An electron in a fourfold-symmetric island with 9 facets

In nm, the crystal is cut out by z ≥ 0, x + z ≤ 3 and x + 2z ≤ 5, with their images under x → −x, y → −y and x ↔ y. Bound the lowest eigenvalue λ of the continuum −∇² with hard walls, and the confinement energy 38.1λ/m meV for an effective mass of m = 0.25 electron masses.

Bounds are rounded outwards (lower ones down, upper ones up). Gaps, percentages and energies in meV come from the printed bounds.

facet | copies | corners | area | distance from (0, 0, 1) | copies×area/distance
z = 0 | 1 | (−3, −3, 0), (3, −3, 0), (3, 3, 0), (−3, 3, 0) | 36 | 1 | 36
x + z = 3 | 4 | (3, −3, 0), (3, 3, 0), (1, 1, 2), (1, −1, 2) | 8√2 | √2 | 32
x + 2z = 5 | 4 | (1, −1, 2), (1, 1, 2), (0, 0, 5/2) | √5/2 | 3√5/5 | 10/3

The volume is 12 + 64/3 + 2 = 106/3, and a ball of that volume has a lower level (Faber–Krahn), so λ ≥ 2.381. A trial state that is constant on scaled copies of the surface gives λ ≤ π²Σ(area/distance)/(3×volume) ≈ π²×71.333/(3×35.333), at most 6.642.

The section at height z has the area S = 36 − 24z + 4z² for 0 ≤ z ≤ 2 and 100 − 80z + 16z² for 2 ≤ z ≤ 5/2. By Faber–Krahn in the plane it costs at least V = (2.4048255…)²π/S, so the lowest level of −f″ + Vf is a lower bound. With each slab's least V, integrate −f″ + Vf = 3.18f downwards from f(5/2) = 0:

down to z | largest S | V ≥ | −f′/f
2.4 | 0.1600 | 113 | 13.4
2.3 | 0.6400 | 28.3 | 7.03
2.2 | 1.440 | 12.6 | 4.72
2.1 | 2.560 | 7.09 | 3.48
2 | 4.000 | 4.54 | 2.69
1.9 | 4.840 | 3.75 | 2.16
1.8 | 5.760 | 3.15 | 1.78
1.7 | 6.760 | 2.68 | 1.47
1.6 | 7.840 | 2.31 | 1.20
1.5 | 9.000 | 2.01 | 0.968
1.4 | 10.24 | 1.77 | 0.753
1.3 | 11.56 | 1.57 | 0.549
1.2 | 12.96 | 1.40 | 0.351
1.1 | 14.44 | 1.25 | 0.151
1 | 16.00 | 1.13 | −0.054
0.9 | 17.64 | 1.02 | −0.273
0.8 | 19.36 | 0.938 | −0.513
0.7 | 21.16 | 0.858 | −0.788
0.6 | 23.04 | 0.788 | −1.12
0.5 | 25.00 | 0.726 | −1.54
0.4 | 27.04 | 0.671 | −2.12
0.3 | 29.16 | 0.623 | −3.03
0.2 | 31.36 | 0.579 | −4.74
0.1 | 33.64 | 0.540 | −9.58
0 | 36.00 | 0.504 | −295

With no node, λ ≥ 3.18. Among states even under x → −x and y → −y, Liu's Crouzeix–Raviart bound (8718 faces) puts the first two levels above 3.47 and 6.81. Given the second, Lehmann–Goerisch turns each Ritz upper bound into a lower one, here with polynomials on 74 tetrahedra:

degree | functions | lower | upper | gap/upper | time
2 | 89 | 3.79 | 3.99 | 5.0% | 20 ms
3 | 308 | 3.8970 | 3.9067 | 0.25% | 50 ms
4 | 742 | 3.9018 | 3.9033 | 0.038% | 0.1 s
6 | 2551 | 3.90264 | 3.90292 | 0.0072% | 0.7 s

With 3.90264 ≤ λ ≤ 3.90292, the energy is 594.762 to 594.806 meV, of which Faber–Krahn proves 61% and the slices 81%. The lowest level that is odd under x → −x lies in [6.2874, 6.2910], by the same method, so it is 363.39 to 363.99 meV higher.